Bounds on the outer moments of Ar¹⁶⁺ in its 2³S state

Ar¹⁶⁺ has H = −½∇₁² − ½∇₂² − 18/r₁ − 18/r₂ + 1/r₁₂, in atomic units, in the continuum, with a fixed nucleus. ψ is its lowest ³S state, 2³S. Enclose ⟨r₁³ + r₂³⟩ and ⟨r₁⁴ + r₂⁴⟩, using Hylleraas trial functions φ: exponentials times polynomials in r₁, r₂ and r₁₂, integrated in interval arithmetic. Bounds are rounded outwards. Widths are taken from the printed bounds; other table entries, intermediate steps and diagnostics use unrounded values.

Temple's L is rounded down. The table's values of τ are rounded up.

Dropping the repulsion lowers every level, so the second ³S level of Ar¹⁶⁺ is above the bare 1s3s energy, β = −162(1 + 1/9) = −180. The 286-term function has the energy U = −199.1649749697 and variance 2.37×10⁻⁶, so Temple gives L = U − 2.37×10⁻⁶/19.16 ≈ −199.164975094.

φ = exp(−17.5r₁ − 5r₂) − (1 ↔ 2) has E ≈ −197.4748, so by Eckart its angle to the 2³S state has tan θ ≤ τ = √((E − L)/(β − E)) = √(1.6901/17.475) ≈ 0.3110. Expanding ⟨ψ|A|φ⟩ about either state shows that their means differ by at most τ(Δ + Δ_ψ), with Δ and Δ_ψ the standard deviations of A in φ and ψ. For A ≥ 0, Cauchy–Schwarz also gives Weinhold's ⟨A⟩ ≥ (a − τΔ)²/(a(1 + τ²)). The gap limits Δ_ψ: Aψ holds the excitation energy ½⟨|∇A|²⟩, so Δ_ψ² ≤ ⟨|∇A|²⟩/(2(β − U)). That needs higher moments m_n = ⟨r₁ⁿ⟩. Since H ≥ −162 − 18/r₁, the same identity for r₁^(n/2) gives I m_n ≤ 18m_(n−1) + n²m_(n−2)/8, with the ionization energy I ≥ 37.16. From the largest function's m₁ ≤ 0.2137 and m₂ ≤ 0.07359, m₃ ≤ (18×0.07359 + (9/8)×0.2137)/37.16 ≈ 0.0422, m₄ ≤ (18×0.0422 + 2×0.07359)/37.16 ≈ 0.0245, m₅ ≤ (18×0.0245 + (25/8)×0.0422)/37.16 ≈ 0.0155 and m₆ ≤ (18×0.0155 + (9/2)×0.0245)/37.16 ≈ 0.0105.

For A = r₁³ + r₂³, φ's direct term is 1053/17150 and its exchange term −0.003481, over a norm of 1 − 0.3305, so the mean is a ≈ 0.08650, with Δ = 0.1507. Here ⟨|∇A|²⟩ = 18m₄, so Δ_ψ² ≤ 9×0.0245/19.16, and ⟨A⟩ ≤ 0.08650 + 0.3110×(0.1507 + 0.1073) ≈ 0.1668. From below, ⟨A⟩ ≥ (0.08650 − 0.3110×0.1507)²/(0.08650×1.0967) ≈ 0.01655.

For A = r₁⁴ + r₂⁴, φ's direct term is 0.03624 and its exchange term −0.0009283, over a norm of 1 − 0.3305, so the mean is a ≈ 0.05274, with Δ = 0.1559. Here ⟨|∇A|²⟩ = 32m₆, so Δ_ψ² ≤ 16×0.0105/19.16, and ⟨A⟩ ≤ 0.05274 + 0.3110×(0.1559 + 0.09363) ≈ 0.1304. From below, ⟨A⟩ ≥ (0.05274 − 0.3110×0.1559)²/(0.05274×1.0967) ≈ 0.00031.

Each row takes the same L, and all terms up to a total degree, with the exponents (18, 8.5) from degree 1 and (20, 11) from degree 6. The coefficients minimize E, but at degree 1 they are then rounded to two digits:
degree | terms | seconds | E − L | τ | ⟨r₁³ + r₂³⟩ in φ | in ψ | ⟨r₁⁴ + r₂⁴⟩ in φ | in ψ
0 | 1 | 0.70 (mostly shared set-up) | 1.69 | 0.311 | 0.08650 | [0.016, 0.167] | 0.05274 | [0.000, 0.131]
1 | 4 | 0.16 | 0.00421 | 0.0149 | 0.06518 | [0.0626, 0.0681] | 0.03261 | [0.0306, 0.0350]
2 | 10 | 0.20 | 2.13×10⁻⁵ | 0.00106 | 0.06341 | [0.06324, 0.06362] | 0.03135 | [0.03121, 0.03152]
3 | 20 | 0.23 | 3.99×10⁻⁶ | 0.000457 | 0.06342 | [0.06334, 0.06351] | 0.03135 | [0.03129, 0.03143]
4 | 35 | 0.41 | 1.19×10⁻⁶ | 0.000250 | 0.063421 | [0.063380, 0.063468] | 0.031360 | [0.031328, 0.031400]
6 | 84 | 2.1 | 2.60×10⁻⁷ | 0.000117 | 0.063420 | [0.063401, 0.063443] | 0.031359 | [0.031344, 0.031378]
8 | 165 | 5.2 | 1.25×10⁻⁷ | 8.09×10⁻⁵ | 0.063420 | [0.063407, 0.063436] | 0.031360 | [0.031349, 0.031373]
10 | 286 | 18 | 1.24×10⁻⁷ | 8.04×10⁻⁵ | 0.063420 | [0.063407, 0.063436] | 0.031360 | [0.031349, 0.031373]

The last intervals are 0.046% and 0.077% of their middles wide. From degree 8 on, most of E − L is Temple's own gap U − L, so that only a better L would help much. The largest function's spreads are 0.0812 and 0.0632, against the bounds on Δ_ψ of 0.108 and 0.0937. What follows uses the last row. The recursion alone overshoots m₃ about 1.3-fold and m₄ 1.6-fold, but it only enters under a square root and multiplied by τ.